Contact forces on a line: energy bounds for AAABC with masses 4 : 1 : 1

Particles on a continuous line, at zero total momentum, have H = Σpᵢ²/2mᵢ − Σgᵢⱼ δ(xᵢ − xⱼ), with ħ = 1, masses m_A = 4, m_B = 1 and m_C = 1, and couplings g_AA = 2, g_AB = 4, g_AC = 1 and g_BC = 4. Like particles are bosons. Bound the bottom E of the spectrum of AAABC, and test its stability.

Bounds given as decimals are rounded outwards (lower ones down, upper ones up), and decimal values of ε down. Percentages come from the printed numbers.

Pairs. If the kinetic energy is shared out as Σaᵢⱼpᵢⱼ², with pᵢⱼ conjugate to xᵢ − xⱼ, each attractive pair contributes at least −g²/4a. With μ the reduced mass, the naive a = 1/(8μ) drops the pairs' overall motion, and Hall and Post's a = (mᵢ + mⱼ)/(2μΣm) does not. Their optimized version also mixes spectators' momenta into each pᵢⱼ (particles are numbered alphabetically). Percentages are gaps to the best upper bound, relative to its size.
The attractive pairs AA, AB, AC and BC get a = (1/16, 5/32, 5/32, 1/4) and E ≥ 3 × (−16) + 3 × (−128/5) + 3 × (−8/5) − 16 = −728/5 (114%), or a = (1/7, 25/112, 25/112, 1/7) and E ≥ 3 × (−7) + 3 × (−448/25) + 3 × (−28/25) − 28 = −2653/25 (56%). With p₁₂ = (p₁ − p₂)/2, p₁₄ = (p₁ − p₄)/2 + (7/44)(p₂ + p₃) + (5/44)p₅, p₁₅ = (p₁ − p₅)/2 + (7/20)(p₂ + p₃) + (33/100)p₄ and p₄₅ = (p₄ − p₅)/2 + (14/55)(p₁ + p₂ + p₃), the shares can be a = (0.11909, 0.28621, 0.10745, 0.45461), rounded down, and E ≥ −82.90 (22%).

Orderings. Cut space into the orderings of the particles, and split each contact's g into shares y and y′ for the two orderings that meet there. In one ordering, give the particles numbers u that step up by y from left to right. Completing the squares |∂ᵢΨ + 2mᵢuᵢΨ|², with Σmu shifted to 0, absorbs those shares and leaves the energy ε = −2[Σmu² − (Σmu)²/Σm], so E ≥ min ε. One choice is y = g/2. Another is Barta's, 2mᵢuᵢ = −∂ᵢ ln ψ for ψ = exp(−Σκᵢⱼ|xᵢ − xⱼ|) with κ = μg, and then ε is ψ's local energy. Mirror images are counted together.
Here κ = 4 (AA), 16/5 (AB), 4/5 (AC) and 2 (BC).
ordering | ε for y = g/2 | 2mu from ψ | its ε
AAABC | −524/7 | −12, −4, 4, 38/5, 22/5 | −1514/25
AAACB | −290/7 | −12, −4, 4, 2/5, 58/5 | −2234/25
AABAC | −3797/28 | −12, −4, 6/5, 52/5, 22/5 | −1098/25
AABCA | −1070/7 | −12, −4, 6/5, 14/5, 12 | −1066/25
AACAB | −131/4 | −12, −4, −6/5, 28/5, 58/5 | −2298/25
AACBA | −992/7 | −12, −4, −6/5, 26/5, 12 | −1306/25
ABAAC | −3533/28 | −12, −26/5, 12/5, 52/5, 22/5 | −1386/25
ABACA | −3317/28 | −12, −26/5, 12/5, 14/5, 12 | −1354/25
ACAAB | −941/28 | −12, −14/5, −12/5, 28/5, 58/5 | −2346/25
BAAAC | −1069/28 | −58/5, −28/5, 12/5, 52/5, 22/5 | −2378/25
Halving is limited by AABCA, where u = (0, 1, 3, 5, 11/2) and E ≥ −2[159 − 34²/14] = −1070/7 (125%). Barta's choice is limited by BAAAC, and gives E ≥ −2378/25 (40%).

Best shares. Maximizing min ε, with y + y′ ≥ g at each contact, is a convex problem, whose solution is rounded here. The last column compares its multipliers with the orderings' probabilities in the best one-term trial state, each rounded so that they add up to 1.
ordering | y | ε | probability
AAABC | 1, 1, 3.21, −0.58 | −69.03 | 0.167 / 0.187
AAACB | 1, 1, −0.23, 4.58 | −69.09 | 0.105 / 0.092
AABAC | 1, 1.66, 0.79, 1.04 | −68.77 | 0.120 / 0.140
AABCA | 1, 1.64, 1.1, −0.04 | −68.86 | 0.043 / 0.053
AACAB | 1, 0.02, 1.23, 3.95 | −69.06 | 0.069 / 0.061
AACBA | 1, −0.24, 2.9, 0.05 | −68.77 | 0.040 / 0.047
ABAAC | 0.1, 2.34, 1, 0.96 | −68.88 | 0.124 / 0.133
ABACA | 0.05, 2.36, 1.24, 0.04 | −69.25 | 0.044 / 0.050
ACAAB | 0.21, 0.98, 1, 3.95 | −68.79 | 0.075 / 0.065
BAAAC | 3.9, 1, 1, 0.79 | −69.05 | 0.213 / 0.172
So E ≥ −69.25, and with six decimals in y, E ≥ −68.97 (1.6%, 0.1 s).

Upper bounds. The state exp(−Σ c × gap between neighbours) is continuous if each rate c depends only on the two groups that the gap separates, and an ordering then has weight Π1/c, as does its mirror image.
Barta's ψ has c = 12 (A|AABC), 58/5 (B|AAAC), 22/5 (C|AAAB), 16 (AA|ABC), 86/5 (AB|AAC), 74/5 (AC|AAB) and 12 (BC|AAA), and the weighted mean of its ε gives E ≤ −66.26. Rates (13, 10, 4.9, 17, 18, 16, 12) give −67.42, and a sum of six such terms gives −67.88 (6.7 s).

Result. The same method bounds the fragments, whose energies are the break-up thresholds. For the whole cluster, −68.97 ≤ E ≤ −67.88. The thresholds obey E(AAAB) ≥ −54.38, E(AABC) ≥ −33.76, E(AAB) + E(AC) ≥ −23.69 and E(AAA) + E(BC) ≥ −20.00, and the rest are no lower than the last, so AAABC is stable by at least 13.